Density-matrix bounds for cyanosilylene (HSiCN) as the Si–C bond stretches, (6e, 6o)

The model geometry is planar Cs, with these bond lengths in Å: Si–C 1.88; C–N 1.16; Si–H 1.45. Angles: Si–C–N 180°, H–Si–C 96°. From there Si–C is set to r = 1.88, 2.3, 2.7, 3.2, 3.8 and 4.7 Å, the pieces moving rigidly. At each point H is the Coulomb Hamiltonian of 6 electrons in the 6 natural orbitals of a ¹A′ CASSCF/cc-pVDZ solution, with 11 inner orbitals (9 a′, 2 a″) kept full. This finite model is defined by its integrals in double precision, and its lower bounds say nothing about the continuum.

Orbitals at 1.88 Å (Cs labels; main atomic weights):
1 (a′): σ(Si–C); C 2p 30%, C 2s 22%, Si 3s 21%
2 (a′): σ(Si–H); H 1s 46%, Si 3p 33%
3 (a′): on Si; Si 3s 53%, Si 3p 43%
4 (a″): Si 3pπ
5 (a′): σ*(Si–H); Si 3p 42%, H 1s 42%
6 (a′): σ*(Si–C); Si 3p 51%, C 2s 15%

E(r) is H's lowest singlet eigenvalue, in millihartree (mEh) from −381.773 hartree. The correlation energy will mean its depth below the restricted Hartree–Fock solution of H that is reached from Φ, the closed-shell determinant of these orbitals with most weight in that state. How do the lower bounds hold up along this path, and do MP2 or coupled cluster fall below them?

Energy bounds are rounded outwards (lower ones down, upper ones up), and MP2, CCSD and CCSD(T) energies towards E. The bounds' gaps, and the percentages that follow, come from the printed numbers.

⟨H⟩ is linear in the one- and two-electron density matrices (the moments), so its minimum under conditions that every state obeys is a lower bound, here certified in interval arithmetic. The minimizing moments are called the optimum. With annihilators a, occupations n = a†a and their total N, ⟨B†B⟩ ≥ 0 for any linear combination B of monomials aa (D), a†a† (Q) or a†a (G). For aaa (T1) or a†aa (T2), the three-electron terms cancel in ⟨B†B + BB†⟩ ≥ 0. The moments are spin-invariant, and obey the sum rules ⟨X(N − 6)⟩ = ⟨XS_z⟩ = 0 for X = 1 or a†a.

Full CI gives the trial state Ψ (¹A′), which is numerically exact, so the gaps below are the lower bounds' own slack.
r | natural occupations | weight of Φ | correlation energy | E ≤
1.88 Å | 1.99 1.98 1.91 0.08 0.02 0.01 | 0.94 | 46.3 | −46.383
2.3 Å | 1.98 1.97 1.91 0.08 0.03 0.02 | 0.93 | 52.4 | −24.304
2.7 Å | 1.98 1.95 1.91 0.08 0.06 0.02 | 0.92 | 57.7 | 16.384
3.2 Å | 1.98 1.93 1.89 0.10 0.07 0.02 | 0.90 | 64.1 | 61.936
3.8 Å | 1.98 1.93 1.73 0.27 0.07 0.02 | 0.83 | 82.3 | 100.189
4.7 Å | 1.98 1.93 1.22 0.78 0.06 0.02 | 0.58 | 136 | 117.647

Lower bounds, with each gap as a share of the correlation energy:
r | DQ | DQG | DQG+T1 | DQG+T1+T2
1.88 Å | −74.3 (60%) | −49.92 (7.6%) | −46.984 (1.3%) | −46.397 (0.030%)
2.3 Å | −51.4 (52%) | −27.42 (5.9%) | −24.907 (1.2%) | −24.319 (0.029%)
2.7 Å | −11.9 (49%) | 13.10 (5.7%) | 15.725 (1.1%) | 16.366 (0.031%)
3.2 Å | 31.4 (48%) | 58.23 (5.8%) | 61.154 (1.2%) | 61.915 (0.033%)
3.8 Å | 63.9 (44%) | 94.98 (6.3%) | 98.918 (1.5%) | 100.154 (0.043%)
4.7 Å | 78.1 (29%) | 111.32 (4.7%) | 116.159 (1.1%) | 117.594 (0.039%)
mean seconds | 0.1 | 0.2 | 0.3 | 1.3

Next is the DQG optimum, uncertified. An eigenvalue is the least value of a condition's mean square over B with coefficients of norm 1 (– if above −10⁻⁵).
r | DQG gap | largest difference from Ψ's occupations | T1 eigenvalue | T2 eigenvalue | gap closed by T1
1.88 Å | 3.537 | 0.0095 | −0.0051 | −0.0066 | 83%
2.3 Å | 3.116 | 0.0086 | −0.0055 | −0.0075 | 81%
2.7 Å | 3.284 | 0.0081 | −0.0055 | −0.0080 | 80%
3.2 Å | 3.706 | 0.0086 | −0.0060 | −0.0091 | 79%
3.8 Å | 5.209 | 0.011 | −0.011 | −0.015 | 76%
4.7 Å | 6.327 | 0.012 | −0.017 | −0.025 | 76%

At 1.88 Å, Ψ has the leading weights |222000⟩ 0.941, |220200⟩ 0.041, |202020⟩ 0.0061 (digits are occupations of that point's natural orbitals, in order). The DQG optimum violates T2, for example on orbitals 2 [σ(Si–H)], 3 [on Si] and 4 [Si 3pπ]. Take B₁ = a†₄↓a₃↑a₂↑, B₂ = a†₃↓a₄↑a₂↑ and B₃ = a†₂↓a₄↑a₃↑ (braces are anticommutators).
rounded mean of | Ψ | DQG
{B₁†, B₁} = n₂↑n₃↑(1−n₄↓) + (1−n₂↑)(1−n₃↑)n₄↓ = n₄↓ + n₂↑n₃↑ − n₂↑n₄↓ − n₃↑n₄↓ | 0.9464 | 0.9480
{B₂†, B₂} = n₂↑(1−n₃↓)n₄↑ + (1−n₂↑)n₃↓(1−n₄↑) | 0.0501 | 0.0489
{B₃†, B₃} = (1−n₂↓)n₃↑n₄↑ + n₂↓(1−n₃↑)(1−n₄↑) | 0.0018 | 0.0002
{B₁†, B₂} = −[n₂↑ + (1−n₂↑)]a†₃↑a†₃↓a₄↓a₄↑ = −a†₃↑a†₃↓a₄↓a₄↑ | 0.2002 | 0.2057
{B₁†, B₃} = [n₃↑ + (1−n₃↑)]a†₂↑a†₂↓a₄↓a₄↑ = a†₂↑a†₂↓a₄↓a₄↑ | −0.0035 | 0.0044
{B₂†, B₃} = −[n₄↑ + (1−n₄↑)]a†₂↑a†₂↓a₃↓a₃↑ = −a†₂↑a†₂↓a₃↓a₃↑ | −0.0030 | −0.0025
For B = B₁ − 4B₂ − 7B₃, the last column gives ⟨B†B + BB†⟩ = 0.9480 + 16×0.0489 + 49×0.0002 − 8×0.2057 − 14×0.0044 − 56×0.0025 = −0.1070, against 0.1156 in Ψ. Alone, this 3×3 block gives E ≥ −49.81, closing 3.1% of the gap.

That optimum also violates T1, for example on orbitals 1 [σ(Si–C)], 2 [σ(Si–H)], 5 [σ*(Si–H)] and 6 [σ*(Si–C)]. Take B₁ = a₅↑a₂↑a₁↑ and B₂ = a₆↑a₂↑a₁↑.
rounded mean of | Ψ | DQG
{B₁†, B₁} = n₁↑n₂↑n₅↑ + (1−n₁↑)(1−n₂↑)(1−n₅↑) = 1 − n₁↑ − n₂↑ − n₅↑ + n₁↑n₂↑ + n₁↑n₅↑ + n₂↑n₅↑ | 0.0015 | 0.0006
{B₂†, B₂} = n₁↑n₂↑n₆↑ + (1−n₁↑)(1−n₂↑)(1−n₆↑) | 0.0010 | 0.0000
{B₁†, B₂} = [n₁↑n₂↑ − (1−n₁↑)(1−n₂↑)]a†₅↑a₆↑ = −(1 − n₁↑ − n₂↑)a†₅↑a₆↑ | −0.0007 | −0.0014
In the last column B₂ has a mean square of about zero, which by Cauchy–Schwarz leaves no room for such a cross term. For B = B₁ + B₂, ⟨B†B + BB†⟩ = 0.0006 + 0.0000 − 2×0.0014 = −0.0022, against 0.0011 in Ψ. Alone, this 2×2 block gives E ≥ −49.82, closing 2.8% of the gap.

At 4.7 Å, where the DQG gap is largest in mEh, Ψ has the leading weights |222000⟩ 0.583, |220200⟩ 0.373, |202020⟩ 0.019. The DQG optimum violates T1, for example on orbitals 2 [on Si], 3 [σ(Si–C)], 4 [σ*(Si–C)] and 5 [Si 3pπ]. Take B₁ = a₅↑a₄↑a₂↓ and B₂ = a₅↑a₃↓a₂↑.
rounded mean of | Ψ | DQG
{B₁†, B₁} = n₂↓n₄↑n₅↑ + (1−n₂↓)(1−n₄↑)(1−n₅↑) = 1 − n₂↓ − n₄↑ − n₅↑ + n₂↓n₄↑ + n₂↓n₅↑ + n₄↑n₅↑ | 0.002 | 0.002
{B₂†, B₂} = n₂↑n₃↓n₅↑ + (1−n₂↑)(1−n₃↓)(1−n₅↑) | 0.002 | 0.000
{B₁†, B₂} = [n₅↑ + (1−n₅↑)]a†₂↓a†₄↑a₃↓a₂↑ = a†₂↓a†₄↑a₃↓a₂↑ | 0.000 | 0.007
In the last column B₂ has a mean square of about zero, which by Cauchy–Schwarz leaves no room for such a cross term. For B = B₁ − B₂, ⟨B†B + BB†⟩ = 0.002 + 0.000 − 2×0.007 = −0.012, against 0.004 in Ψ. Alone, this 2×2 block gives E ≥ 111.45, closing 2.1% of the gap.

That optimum also violates T2, for example on orbitals 2 [on Si], 3 [σ(Si–C)] and 4 [σ*(Si–C)]. Take B₁ = a†₂↓a₃↑a₂↑ and B₂ = a†₃↓a₄↑a₃↑.
rounded mean of | Ψ | DQG
{B₁†, B₁} = n₂↑(1−n₂↓)n₃↑ + (1−n₂↑)n₂↓(1−n₃↑) = n₂↓ − n₂↑n₂↓ + n₂↑n₃↑ − n₂↓n₃↑ | 0.002 | 0.003
{B₂†, B₂} = n₃↑(1−n₃↓)n₄↑ + (1−n₃↑)n₃↓(1−n₄↑) | 0.002 | 0.000
{B₁†, B₂} = −[n₃↑ + (1−n₃↑)]a†₂↑a†₃↓a₄↑a₂↓ = −a†₂↑a†₃↓a₄↑a₂↓ | 0.000 | −0.007
In the last column B₂ has a mean square of about zero, which by Cauchy–Schwarz leaves no room for such a cross term. For B = B₁ + B₂, ⟨B†B + BB†⟩ = 0.003 + 0.000 − 2×0.007 = −0.011, against 0.004 in Ψ. Alone, this 2×2 block gives E ≥ 111.42, closing 1.6% of the gap.

MP2, CCSD (iterated from the CISD amplitudes) and CCSD(T) are floating-point values for the same H, on the restricted Hartree–Fock solution that Φ relaxes to. A value below a lower bound is marked with the first rung that shows it. Unmarked values lie above E.
r | HOMO–LUMO gap (hartree) | MP2 | CCSD | CCSD(T)
1.88 Å | 0.47 | −27.3 | −46.266 | −46.332
2.3 Å | 0.48 | −2.5 | −24.143 | −24.229
2.7 Å | 0.47 | 40.6 | 16.568 | 16.469
3.2 Å | 0.43 | 88.9 | 62.119 | 62.011
3.8 Å | 0.30 | 136.0 | 100.349 | 100.201
4.7 Å | 0.16 | 178.6 | 117.719 | 117.22 < DQG+T1+T2
CCSD(T) is below this H's exact energy at 4.7 Å, by at least 117.594 − 117.22 = 0.374 mEh (0.28% of the correlation energy).

One point's lower bound and another's upper bound enclose E(4.7 Å) − E(1.88 Å), which the trial energies put at 164.03.
conditions | at least | at most | width over that
DQG | 111.32 − (−46.383) = 157.703 | 117.647 − (−49.92) = 167.567 | 6.0%
DQG+T1 | 116.159 − (−46.383) = 162.542 | 117.647 − (−46.984) = 164.631 | 1.3%
DQG+T1+T2 | 117.594 − (−46.383) = 163.977 | 117.647 − (−46.397) = 164.044 | 0.041%
DQG proves that 1.88 Å is the lowest of these points in this orbital space, whereas DQ cannot rule out 2.3 Å.